Weighted clusters for the spin-1/2 Heisenberg model in a field on a bond-depleted triangular lattice, J = (0.6, 1), h = 0.4

Spins 1/2 sit on an infinite triangular lattice with 1/2 of its bonds removed. Its 2D cell has four sites (A1, A2, B1, B2), and B2(0,1) is B2 shifted by (0,1) cells. Each cell's six bonds form two symmetry classes:
class 1, J₁ = 0.6: A1–B1, A1–B2, A2–B1, A2–B2(0,1) (making chains)
class 2, J₂ = 1: A1–A2(−1,0), A1–A2(−1,−1) (making chains)
H = Σ J Sᵢ·Sⱼ − h Σ Sᶻᵢ counts each bond once, with h = 0.4 and ħ = 1. Bound the ground-state energy per site, e.

Bounds are rounded outwards (lower ones down, upper ones up), and the levels in the term-by-term sum down. Unless stated otherwise, gaps and percentages come from the printed numbers.

Let c₁, c₂ be the means of ⟨S·S⟩ over each class and m(A), m(B) those of ⟨Sᶻ⟩ over each letter's sites. Then e = 0.6 c₁ + 0.5 c₂ − 0.2 m(A) − 0.2 m(B). Let each bond take the field 0.125 |J| from an A site and (1/3)|J| from a B site. One bond splits by its total Sᶻ, with levels −0.15 ± √(0.3² + 0.0625²), 0.0125, 0.2875 in class 1; −0.75, 0.25, 0.125, 0.375 in class 2. Term by term, e ≥ −0.4565 − (1/2) × 0.75 = −0.8315.

Any state bounds e from above. These repeat a unit along the given cell vectors, perhaps with commuting or disjoint gates on top, so that interval arithmetic can evaluate them on the infinite lattice.
optimized unit | repeated by | e ≤
eight unentangled spins | (2,0) (0,1) | −0.3055
eight spins with 12 commuting gates exp(−iθSᶻSᶻ), one a bond, in local axes | (2,0) (0,1) | −0.3906
one 16-site cluster | (2,0) (0,2) | −0.3766
one 16-site cluster joined by three 4-site gates | (2,1) (0,2) | −0.3999

For Anderson's cluster bound, spread one cell's total couplings, 2.4 for c₁, 2 for c₂, −0.8 for m(A) and −0.8 for m(B), over the matching terms in a cluster, to make an operator W. Averaged over its symmetry copies, ⟨W⟩ = 4e in the ground state, so e ≥ λ/4 for its lowest eigenvalue λ. The weights can be tuned, and other terms added with weights that cancel over equivalent places, since neither changes that average. These are six of 50 clusters tried with tuned weights, each the best trade-off of bound and simplicity in its size range, except V, picked as a weaker contrast:
I, A1 with its four neighbours: A1, B1, B2, A2(−1,0), A2(−1,−1)
II, A1 with its four neighbours and two further sites: A1, B1, B2, A2(−1,0), A2(−1,−1), A2, A2(0,−1)
III, B1 with its two neighbours and six further sites: B1, A1, A2, A1(1,0), A2(−1,0), B2, B2(0,1), A1(1,1), A2(−1,−1)
IV, a class-2 bond with its six neighbours and four further sites: A1, A2(−1,0), B1, B1(−1,0), B2, B2(−1,1), A1(0,1), A2(−1,−1), B2(−1,0), B2(0,1), A2, A1(−1,0)
V, a hexagon with six of its eight neighbours: A1, B1, A2, A1(1,0), A2(0,−1), B2, B1(1,0), B2(1,0), A2(−1,0), A2(−1,−1), B1(0,−1), B2(0,1)
VI, a class-2 bond with its six neighbours and six further sites: A1, A2(−1,0), B1, B1(−1,0), B2, B2(−1,1), A1(0,1), A2(−1,−1), B2(−1,0), B2(0,1), A2, A1(−1,0), B1(0,1), B1(−1,−1)

The table has certified lower bounds on e, with the number of free weights in brackets. The gap is from a row's best bound to the best trial state's energy, relative to that energy's magnitude, 0.3999.
cluster | sites | bonds by class | equal weights | tuned weights | added pair terms | added three-site terms | gap | seconds
I | 5 | 2+2 | −0.5434 | −0.4469 (1) | none free | none free | 12% | 0.1
II | 7 | 4+2 | −0.5389 | −0.4413 (3) | −0.4402 (7) | −0.4400 (8) | 10% | 0.4
III | 9 | 4+4 | −0.5347 | −0.4353 (5) | −0.4292 (17) | −0.4286 (53) | 7.2% | 2
IV | 12 | 10+3 | −0.4786 | −0.4283 (9) | −0.4202 (39) | −0.4186 (162)* | 4.7% | 49
V | 12 | 8+4 | −0.4746 | −0.4339 (9) | −0.4216 (39) | −0.4193 (152) | 4.9% | 49
VI | 14 | 12+3 | −0.4640 | −0.4257 (11) | −0.4161 (57) | not run | 4.1% | 40
A * marks a search that stopped early. On VI, tuned weights close 60% of the gap from −0.4640 and added pair terms 15%.

Number the sites of IV from 1 to 12. Each row's terms share its weight evenly.
for | terms | equal weight | mean in a ground state of that W | tuned weight
c₁ | 1–3, 2–4 | 0.48 | −0.147 | 1.09
c₁ | 1–5, 2–6 | 0.48 | −0.127 | 0.946
c₁ | 3–11, 4–12 | 0.48 | −0.438 | 0.184
c₁ | 7–10, 8–9 | 0.48 | −0.132 | 0.143
c₁ | 9–12, 10–11 | 0.48 | −0.518 | 0.037
c₂ | 1–2 | 2/3 | −0.263 | 0.999
c₂ | 1–8, 2–7 | 4/3 | −0.613 | 1.001
m(A) | 1, 2 | −4/15 | −0.043 | −0.678
m(A) | 7, 8 | −4/15 | 0.088 | −0.037
m(A) | 11, 12 | −4/15 | −0.100 | −0.085
m(B) | 3, 4 | −4/15 | 0.320 | −0.444
m(B) | 5, 6 | −4/15 | 0.478 | −0.284
m(B) | 9, 10 | −4/15 | 0.257 | −0.072
Equal weights let c₁ be −0.518 on 9–12 but −0.127 on the equivalent 1–5. Tuning gives these two terms the weights 0.019 and 0.47, and both means become −0.321 in a mixture of the tuned W's lowest states. For total Sᶻ = −1, 0, 1, 2, 3, W's lowest levels are −1.6044, −1.6798, −1.7129, −1.7127, −1.6865, and no other sector goes below the least of them. With these rounded weights, interval Cholesky factorization proves W ≥ −1.7129, so e ≥ −0.4283.

That optimum still tells apart operators that the lattice makes equivalent. Added terms equalize the sets (a), (b) and (c) in turn, each the best of up to four tried, using six of the 30 further free weights.
set | added terms | mean just before its turn | weight
(a) | SˣSˣ + SʸSʸ on 1–10, 2–9 | −0.133 | 0.195
(a) | SˣSˣ + SʸSʸ on 3–7, 4–8 | −0.192 | −0.16
(a) | SˣSˣ + SʸSʸ on 5–11, 6–12 | −0.198 | −0.035
(b) | SˣSˣ + SʸSʸ on 1–4, 2–3 | 0.142 | −0.123
(b) | SˣSˣ + SʸSʸ on 1–9, 2–10 | 0.148 | −0.407
(b) | SˣSˣ + SʸSʸ on 5–8, 6–7 | 0.188 | 0.53
(c) | Sᶻ₁Sᶻ₄, Sᶻ₂Sᶻ₃ | 0.024 | −0.019
(c) | Sᶻ₁Sᶻ₉, Sᶻ₂Sᶻ₁₀ | 0.017 | −0.489
(c) | Sᶻ₆Sᶻ₇, Sᶻ₅Sᶻ₈ | 0.048 | 0.508
The 13 earlier weights are now 1.083, 0.986, 0.174, 0.064, 0.093, 1.001, 0.999, −0.535, −0.16, −0.105, −0.445, −0.139, −0.216. With this rounding, W ≥ −1.6872, so e ≥ −0.4218, a gain of 0.0065. With unrounded weights, the three steps bring 42%, 18% and 40% of the gain. The table's −0.4202 comes from a separate certificate, with all 39 free weights tuned to seven decimals.

The best lower bound is the table's entry for VI with added pair terms, whose certificate isn't printed. So −0.4161 ≤ e ≤ −0.3999, which is 0.0944 to 0.1106 below the unentangled state's −0.3055. Diagonalizing 16 sites with periods (2,0) (0,2) gives an uncertified −0.4134.
uncertified mean | optimum of cluster VI | best trial state | difference × coefficient in e
c₁ | −0.3029 | −0.2931 | 0.0059
c₂ | −0.3691 | −0.3512 | 0.0090
m(A) | −0.0001 | 0.0040 | −0.0008
m(B) | 0.2485 | 0.2388 | 0.0019
The last column adds up to 0.0160, which differs from cluster VI's gap of 0.0162 owing to rounding.

Retuning cluster IV, without added terms, at other values of h gives these bounds, beside its uncertified means:
h | e ≥ | c₁ | c₂ | m(A) | m(B)
0 | −0.4061 | −0.38 | −0.35 | 0.00 | 0.00
0.2 | −0.4103 | −0.36 | −0.36 | −0.002 | 0.13
0.6 | −0.4582 | −0.27 | −0.40 | 0.01 | 0.32
0.8 | −0.4961 | −0.19 | −0.42 | 0.03 | 0.39
1.2 | −0.5909 | −0.12 | −0.44 | 0.06 | 0.44
Used as a trial state at another h, the original ground state has energy e + (−0.5 m(A) − 0.5 m(B))(h − 0.4), which can't be below that row's bound. Since e ≤ −0.3999, h = 1.2 gives 0.5 m(A) + 0.5 m(B) ≤ (−0.5909 + 0.3999)/(−0.8) ≤ 0.239 and h = 0 gives 0.5 m(A) + 0.5 m(B) ≥ (−0.4061 + 0.3999)/0.4 ≥ −0.016.